Bottom of the lowest band, from local energies, in a square lattice with plane group p4mm

A particle in the infinite continuum has H = −∇² + V, where

V = 2.5 C₁ − 2.5 C₂ − 0.8 C₃
C₁ = cos x + cos y
C₂ = cos 2x cos y + cos x cos 2y
C₃ = cos 3x + cos 3y

Lengths are in units of a/2π and energies of (2πħ/a)²/2m, for a square of side a. Reciprocal vectors G = (h, j) have integer entries, and |G|² = h² + j². Bound the least energy E₀, which is measured from V's mean.

Bounds are rounded outwards (lower ones down, upper ones up). Percentages come from the printed numbers.

Term by term V ≥ −(2.5×2 + 2.5×2 + 0.8×2) = −11.6, and subdividing the cell proves V ≥ v = −5.42. To improve on E₀ ≥ −5.42, write H = (∇ + ∇S)†·(∇ + ∇S) + ε, with S real and periodic. Here ε = V + ∇²S − |∇S|² is the local energy of exp(−S). The first term is nonnegative and annihilates exp(−S), so min ε ≤ E₀ ≤ max ε (Barta).

Build S from C₁, C₂ and C₃. Each symmetrized wave C below has −∇²C = tC, so its coefficient in ∇Cᵢ·∇Cⱼ is that in CᵢCⱼ times (tᵢ + tⱼ − t)/2.

wave | t | size at most
C₁ | 1 | 2
C₂ | 5 | 2
C₃ | 9 | 2
C₄ = cos x cos y | 2 | 1
C₅ = cos 2x + cos 2y | 4 | 2
C₆ = cos 2x cos 2y | 8 | 1
C₇ = cos 3x cos y + cos x cos 3y | 10 | 2
C₈ = cos 4x + cos 4y | 16 | 2
C₉ = cos 3x cos 3y | 18 | 1
C₁₀ = cos 4x cos 2y + cos 2x cos 4y | 20 | 2
C₁₁ = cos 5x cos y + cos x cos 5y | 26 | 2
C₁₂ = cos 6x + cos 6y | 36 | 2

C₁² = 1 + 2 C₄ + (1/2) C₅, so |∇C₁|² = 1 − (1/2) C₅
C₁C₂ = C₄ + (1/2) C₅ + C₆ + (1/2) C₇, so ∇C₁·∇C₂ = 2 C₄ + (1/2) C₅ − C₆ − C₇
C₁C₃ = (1/2) C₅ + C₇ + (1/2) C₈, so ∇C₁·∇C₃ = (3/2) C₅ − (3/2) C₈
C₂² = 1/2 + (1/2) C₄ + (1/4) C₅ + (1/2) C₇ + (1/4) C₈ + (1/2) C₉ + (1/4) C₁₀, so |∇C₂|² = 5/2 + 2 C₄ + (3/4) C₅ − (3/4) C₈ − 2 C₉ − (5/4) C₁₀
C₂C₃ = C₄ + C₆ + (1/2) C₁₀ + (1/2) C₁₁, so ∇C₂·∇C₃ = 6 C₄ + 3 C₆ − (3/2) C₁₀ − 3 C₁₁
C₃² = 1 + 2 C₉ + (1/2) C₁₂, so |∇C₃|² = 9 − (9/2) C₁₂

For S = s₁C₁ + s₂C₂ + s₃C₃, ε has mean −s₁² − 2.5 s₂² − 9 s₃², and its terms include C₁ times 2.5 − s₁, C₂ times −2.5 − 5 s₂ and C₃ times −0.8 − 9 s₃.

The coefficients 2.5, −0.5 and −4/45 would make ∇²S cancel V. Tuned for a term-by-term estimate, S = 0.15 C₁ − 0.35 C₂ − 0.088 C₃ gives
ε = −0.398446 + 2.35 C₁ − 0.75 C₂ − 0.008 C₃ − 0.4046 C₄ + 0.011475 C₅ − 0.2898 C₆ − 0.105 C₇ + 0.052275 C₈ + 0.245 C₉ + 0.245525 C₁₀ + 0.1848 C₁₁ + 0.034848 C₁₂.
The waves add up to at most 8.424 in size, so E₀ ≥ −8.83, which is no better than v.

Tuned for the true minimum, S = 0.54 C₁ − 0.3 C₂ − 0.078 C₃ gives
ε = −0.571356 + 1.96 C₁ − C₂ − 0.098 C₃ + 0.1872 C₄ + 0.36666 C₅ − 0.4644 C₆ − 0.324 C₇ − 0.05886 C₈ + 0.18 C₉ + 0.1827 C₁₀ + 0.1404 C₁₁ + 0.027378 C₁₂.
At (π, π/2), ε ≈ −3.09, and subdivision proves −3.09 ≤ ε ≤ 3.1 everywhere.

Since min ε is concave in S, it can be maximized numerically, and then proved by subdivision. The listed waves join S in order of their terms' sizes in the last ε above. The shortfall is measured from the upper end of −2.68836 ≤ E₀ ≤ −2.68835, which Ritz's method and a Schur complement give in 487 fully symmetric functions (the ground state is positive, so it has that symmetry).

waves in S | rounded coefficients of C₁, C₂, C₃ | E₀ ≥ | relative shortfall | time
C₁, C₂ and C₃ | 0.54, −0.30, −0.078 | −3.087 | 15% | 33 ms
+ C₅, C₇ | 0.87, −0.29, −0.045 | −2.935 | 9.2% | 67 ms
+ C₆, C₁₀, C₁₁ | 0.90, −0.33, −0.064 | −2.790 | 3.8% | 0.1 s
+ C₄, C₈, C₉, C₁₂ | 1.1, −0.31, −0.03 | −2.737 | 1.8% | 0.3 s
+ 12 more from the previous row's ε | 1.4, −0.28, −0.02 | −2.6981 | 0.36% | 2.1 s

Add one wave to C₁, C₂ and C₃ and optimize again, for six of the nine others. C₄ with a rounded coefficient of −0.43 gives E₀ ≥ −3.020 (removing 17% of the shortfall), C₅ with 0.12 gives −2.936 (38%), C₆ with −0.040 gives −3.048 (9.8%) and C₁₀ with 0.0047 gives −3.035 (13%). C₇ and C₁₁ each remove little or nothing.

Second-order perturbation theory gives −2.5²×1/1 − 2.5²×(1/2)/5 − 0.8²×1/9 ≈ −6.946, which is provably too low, by about 158% of |E₀|.